Casimir bounds for Fe₄ as a centred triangle

All 4 sites are Fe³⁺ (s = 5/2). H = Σ J Sᵢ·Sⱼ over 6 bonds (model values, cm⁻¹):
J = 20 on 1–2, 1–3, 1–4
J = 8 on 2–3, 2–4, 3–4
Bound E₀, the lowest of its 1296 energies, by splitting H into solvable pieces.

Bounds are rounded outwards (lower ones down, upper ones up). Gaps come from the printed bounds.

If H is a sum of pieces, E₀ is at least the sum of their lowest eigenvalues. S(A) sums the spins on the sites A, so S(A)² = Σ s(s+1) + 2Σ Sᵢ·Sⱼ. Two such spins of sizes a and b, coupled to c (written a ⊗ b → c), have S(A)·S(B) = [c(c+1) − a(a+1) − b(b+1)]/2. Images are under the 6 symmetries generated by (3 4) and (2 3).

Minimizing each bond, E₀ ≥ −3×20×(5/2)×(5/2 + 1) − 3×8×(5/2)×(5/2 + 1) = −735. That would need S₁·S(2,3,4) = −3×8.75 = −26.25, below its minimum −21.25.

A star is a site with some of its neighbours. A linear program shares the couplings among stars:
  16 S₁·S(2,3,4) ≥ −16×(5/2)×(15/2 + 1) = −340
  4 S₂·S(1,3,4) ≥ −4×(5/2)×(15/2 + 1) = −85; likewise S₃·S(1,2,4) and S₄·S(1,2,3)
Pairs in several pieces get their full J: 16 + 4 = 20 on 1–2; 2×4 = 8 on 2–3 (and pairs equivalent by symmetry). So E₀ ≥ −340 − 3×85 = −595. No weights do better: ⟨Sᵢ·Sⱼ⟩ = −85/12 on 1–2, 1–3, 1–4, 2–3, 2–4, 3–4 obeys all such inequalities at this energy. But it makes S(1,2,3,4)² = 35 + 2×(−6×85/12) = −50, below its minimum 0.

Adding triangles and tetrahedra:
  4 S₁·S(2,3,4) ≥ −4×(5/2)×(15/2 + 1) = −85
  4 S(1,2,3)² ≥ 4×(1/2)×(3/2) = 3; likewise S(1,2,4)² and S(1,3,4)²
Pairs in several pieces get their full J: 2×8 + 4 = 20 on 1–2 (and pairs equivalent by symmetry). Subtract the squares' s(s+1) terms, 36×8.75 = 315. So E₀ ≥ −85 + 3×3 − 315 = −391. Bicliques such as S(1,2)·S(3,4) gain nothing.

S(A)², S(B)² and S(A)·S(B) commute, so mixed pieces are solvable too, bonded or not:
  20 S₁·S(2,3,4) + 4 S(2,3,4)² is least at 5/2 ⊗ 11/2 → 3: 20×(−16.25) + 4×35.75 = −182
Subtract the squares' s(s+1) terms, 12×8.75 = 105. So E₀ ≥ −182 − 105 = −287.

Any state's mean energy bounds E₀ from above. A collinear state with 2, 3, 4 down frustrates 2–3, 2–4, 3–4 and gives −3×125 + 3×50 = −225. In a coupled state Sᵢ acts as gᵢS(A) (projection theorem), with g = 1 at first. Joining A to B adds the energy K times the product S(A)·S(B), where K = Σ J gᵢgⱼ over the bonds between them:
  Align S(3,4) to 5: g = 1/2, inner bonds 8×6.25 = 50.
  S₂ with S(3,4), 5/2 ⊗ 5 → 11/2: product (35.75 − 8.75 − 30)/2 = −1.5, K = 2×8×(1/2) = 8, energy −12; g scales by (8.75 − 1.5)/35.75 = 29/143 and 114/143.
  S₁ with S(2,3,4), 5/2 ⊗ 11/2 → 3: product (12 − 8.75 − 35.75)/2 = −16.25, K = 20×(29/143) + 2×20×(57/143) = 20, energy −325.
So E₀ ≤ 50 − 12 − 325 = −287, with S = 3.

method | certified E₀ | relative gap to −287.00
6 bonds | ≥ −735.00 | 156%
+ 16 stars | ≥ −595.00 | 107%
+ 5 triangles and tetrahedra | ≥ −391.00 | 36%
+ 3 bicliques | ≥ −391.00 | 36%
1 piece as above | ≥ −287.00 | 0
SDP, ⟨O†O⟩ ≥ 0 for O linear in the spins (2 moments, <0.1 s) | ≥ −323.76 | 13%
SDP, O quadratic (8 moments, <0.1 s) | ≥ −287.26 | 0.091%
collinear | ≤ −225.00 | 22%
coupled | ≤ −287.00 | 0

The bounds meet: E₀ = −287 cm⁻¹ exactly, and the coupled state minimizes every piece of the last split at once.